Delsarte–Yudin and Cohn–Woo three-point bounds for 50 particles on the sphere S⁶ with the Gaussian core exp(−3r²)

N = 50 classical particles lie on the unit sphere in ℝ⁷, and r is the chord between two. The energy E sums exp(−3r²) over all 1225 pairs, and E₀ is its minimum.

Bounds are rounded outwards (lower ones down, upper ones up). The percentages that pairs and triples leave or close come from the printed bounds, and shares of the slack are rounded so that they add up.

With t = x·y = 1 − r²/2, a pair has f(t) = exp(6t − 6). The zonal polynomials of S⁶ are P₁ = t, P₂ = (7t² − 1)/6, P₃ = (3t³ − t)/2, P₄ = (33t⁴ − 18t² + 1)/16, P₅ = (143t⁵ − 110t³ + 15t)/48, … By the addition theorem, each structure factor S_k = 1 + (1/25) Σ_pairs P_k(t) is a sum of squares. For h = Σ c_k P_k,
E = 1250 c₀ − 25 h(1) + Σ_pairs (f − h) + 25 Σ_(k≥1) c_k S_k,
so E₀ ≥ 1250 c₀ − 25 h(1) if h ≤ f and c₁, c₂, … ≥ 0.

Where should h touch f? The uniform moments are ⟨t^j⟩ = 0, 1/7, 0, 1/21, 0, … If S₁ to S_m vanished, a particle's 49 partners would have Σ t^j = 50⟨t^j⟩ − 1 = −1, 43/7, −1, 29/21, −1, … up to j = m. Rule m, the Gauss or Radau quadrature for these sums, puts w partners at each root t of a polynomial. As f's derivatives are nonnegative, its Hermite interpolant there is an h ≤ f. Each has c_k ≥ 0, and proves E₀ ≥ 25 Σ w f. The last column is the rule's own 1 + Σ w P_(m+1)(t), which no real configuration can make negative. All entries are calculated from the unrounded t and w.
m | polynomial | t (w) | f(t) | lower bound | S_(m+1)
1 | 49t + 1 | −0.020 (49) | 0.002193 | 2.68 | −7.1
2 | (t + 1)(28t − 3) | −1 (5.65), 3/28 (43.35) | 6.144×10⁻⁶, 0.004714 | 5.11 | −6.9
3 | 49t² + 7t − 6 | −3/7 (21), 2/7 (28) | 0.0001894, 0.01376 | 9.73 | −1.0
4 | (t + 1)(27t² + t − 3) | −1 (0.78), −0.352 (23.11), 0.315 (25.11) | 6.144×10⁻⁶, 0.0002993, 0.01644 | 10.495 | 0.53
At m = 5, 45t³ + 63t² − t − 7 has a root outside (−1, 1). Rule 4 has S₆ = 3.4, S₇ = −0.014, S₈ = 0.84, S₉ = 0.35, S₁₀ = 2.1. Imposing S_k ≥ 0 up to k = 18 gives 10.496.

For an explicit h of degree 4, round the nodes to −1, −0.4, −0.4, 0.3, 0.3 (doubled where h is tangent). Calculated unrounded and shown to 6 decimals, f's divided differences are
order 0: 0.000006, 0.000225, 0.000225, 0.014996, 0.014996
order 1: 0.000365, 0.001349, 0.021101, 0.089973
order 2: 0.001641, 0.028217, 0.098389
order 3: 0.020443, 0.100246
order 4: 0.061387
h = 0.000006 + 0.000365(t + 1) + 0.001641(t + 1)(t + 0.4) + 0.020443(t + 1)(t + 0.4)² + 0.061387(t + 1)(t + 0.4)²(t − 0.3)
= 0.001351 + 0.01443t + 0.064221t² + 0.112524t³ + 0.061387t⁴
= 0.013449 + 0.051938 P₁ + 0.083747 P₂ + 0.075016 P₃ + 0.029763 P₄.
Here f − h = (t + 1)(t + 0.4)²(t − 0.3)² f⁽⁵⁾(ξ)/120 ≥ 0, h(1) = 0.253913 and E₀ ≥ 10.46.

Could real particles follow rule 4? Call its shells A, B, C. The polynomials ℓ_a = Σ ℓ_ak P_k that are 1 on shell a and 0 on the others are 0.0373 + 0.0435 P₁ + 1.0062 P₂, 0.3989 − 1.5833 P₁ − 1.9822 P₂, 0.5639 + 1.5399 P₁ + 0.976 P₂. Sums of their products would be uniform averages, so a pair in shell c, at t, would carry 50 Σ ℓ_ak ℓ_bk P_k(t)/n_k − ℓ_a(1)δ_bc − ℓ_b(1)δ_ac triangles with the other sides a and b, where n_k = 1, 7, 27 counts harmonics. The table uses the unrounded t and ℓ, and takes each triangle on one of its sides.
ab on c | Gram determinant | count
AA on A | −4 | −0.243
AB on A | −1.829 | 0.708
AC on A | −0.469 | −0.689
BB on A | −0.497 | −2.677
BC on A | −0.001 | 25.078
CC on A | −0.398 | 0.725
BB on B | 0.54 | 7.819
BC on B | 0.731 | 14.38
CC on B | 0.607 | 9.892
CC on C | 0.764 | 14.99
The count is negative for AA on A, AC on A and BB on A. The count is positive, although a negative determinant forbids the triangle, for AB on A, BC on A and CC on A.

For three distinct particles x, y, z let u = x·y, v = x·z, p = y·z − uv and q = (1 − u²)(1 − v²). The zonal polynomials of the azimuths about x become Q₀ = 1, Q₁ = p, Q₂ = (6p² − q)/5, Q₃ = (8p³ − 3pq)/5, Q₄ = (80p⁴ − 48p²q + 3q²)/35, Q₅ = (24p⁵ − 20p³q + 3pq²)/7, … Averaged over triples, M_k[i, j] = 48⟨u^i v^j Q_k⟩ + ⟨u^(i+j) (1 − u²)^k⟩ is positive semidefinite, by the same addition theorem, and the Gram determinant requires q ≥ p². A semidefinite program adds this up to total degree D, and interval arithmetic verifies its bound.
D | moments | nearest shells t (w) with w > 0.06, uncertified | lower bound | seconds
8 | 40 | −1 (0.8), −0.35 (23.1), 0.32 (25.1) | 10.528 | 0.4
10 | 66 | −1 (0.6), −0.84 (0.4), −0.35 (22.3), −0.14 (0.9), 0.32 (24.7) | 10.578 | 1.4
12 | 101 | …, −0.82 (0.1), −0.56 (2), −0.33 (21.5), 0.16 (0.9), 0.32 (23.9) | 10.611 | 4.6
14 | 146 | …, −0.59 (1.3), −0.34 (21.5), −0.09 (0.7), 0.16 (1.2), 0.32 (23.5) | 10.632 | 3.0
16 | 203 | −1 (0.7), −0.35 (23.3), 0.31 (25) | 10.635 | 13
At D = 16 the partners aren't all resolved into sharp shells. Each t is a group's mean, and the rms spread about the means is 0.06.

The best of 1000 numerical descents has, numerically, 4 kinds of site (21 + 21 + 7 + 1), with t from −0.987 to 0.372. Its verified energy gives 10.635 ≤ E₀ ≤ 10.758. Pairs alone leave 2.4% of the upper bound. Triples close 12.2% of that at D = 8, 31.3% at D = 10, 43.9% at D = 12, 51.9% at D = 14 and 53.1% at D = 16, leaving 1.1%.

At D = 12 the gain over pairs (uncertified) falls to 32% without M₁, 55% without M₂ and 29% without M₃. It stays above 95% without any one of q ≥ p², M₀, M₄ and M₅. These tests don't cover the other constraints. At D = 16, S₁ to S₈ are 0.00013, 0.0012, 0, 0.059, 0.58, 3.1, 0.23, 0.82 in the relaxed optimum (where 0 means under 10⁻⁴) and 0.0011, 0.0080, 0.020, 0.13, 0.43, 3.2, 0.20, 0.82 in the trial. On the trial, the certificate's slack comes from M₃ (43%), penalized triangles (22%), M₂ (16%), M₁ (12%) and smaller terms (7%).